Onsager's bound for 22 ions in an anisotropic harmonic trap

22 classical point ions move in three dimensions: 12 of kind A (charge q = 1), 8 of kind B (charge q = 3) and 2 of kind C (charge q = 13). A pair at distance r has the energy qq′/r, and the trap gives each particle q(x² + 4y² + 4z²)/2. Enclose the lowest energy E₀.

Bounds are rounded outwards (lower ones down, upper ones up), and the balanced spring constants down. Gaps come from the printed bounds, and shares of the gap are rounded so that they add up.

Onsager's idea is to smear each charge over a ball of radius a. By Newton's theorem that can only lower the repulsions, and it adds the self-energy 3q²/(5a). The result is a charged fluid, whose energy is convex in its density, so it can't lie below the fluid's equilibrium.

The fluid. A uniform ellipsoid with charge Q = 62 cancels the trap if its semi-axes have the product 3Q/9 = 62/3 and its depolarizing factors are 1/9, 4/9 and 4/9. The semi-axes X, Y, Z = 5.64063, 1.91413, 1.91413 balance spring constants of 0.99999, 3.99999, 3.99999, just below the true ones, which keeps the bound valid. Its energy is 0.9Q² R_F(X², Y², Z²) = 3459.6 × 0.328644 ≈ 1136.98, with Carlson's elliptic integral.

Smearing also raises a particle's trap energy by (9/10)qa². The two costs are least at a³ = (1/3)q, when the ball has the fluid's density, and then total 0.9q²/a. The table uses the unrounded a.
kind | a | cost each | cost in all
A | 0.6934 | 1.29802 | 15.58
B | 1 | 8.1 | 64.80
C | 1.6303 | 93.29432 | 186.59
Subtracting 266.97 gives E₀ ≥ 870.01.

The best of 300 numerical descents gives 870.01 ≤ E₀ ≤ 872.61. Smearing adds 19.78 to each of its second moments Σqx², which the table compares with the fluid's.
axis | fluid's edge | farthest particle | fluid's moment | crystal's | smeared crystal's
x | 5.64 | 5.15 | 394.5 | 371.8 | 391.6
y | 1.91 | 1.30 | 45.43 | 25.92 | 45.70
z | 1.91 | 1.34 | 45.43 | 26.56 | 46.34

Overlapping balls account for 10.3% of the gap (uncertified, from unrounded values): 12 AA pairs within 1.39, the closest at 1.14 (0.3%); 23 AB pairs within 1.69, the closest at 1.33 (1.9%); 9 AC pairs within 2.32, the closest at 1.90 (2.4%); 13 BB pairs within 2.00, the closest at 1.61 (4.1%) and 4 BC pairs within 2.63, the closest at 2.29 (1.6%). The rest is the smeared crystal's energy above the fluid's. Relative to the correlation energy, 264.4, by which the crystal undercuts the 1136.98 of the fluid, the gap is 0.98%. Other shapes, each at its best size, do no better:
smearing | lower bound | gap
hollow spheres | 856.6 | 6.1%
Gaussian clouds | 860.9 | 4.4%
balls of one radius, 1.314 | 847.9 | 9.3%

By the virial theorem the trap holds a third of E₀, so in any ground state its energy is between 290.00 and 290.87.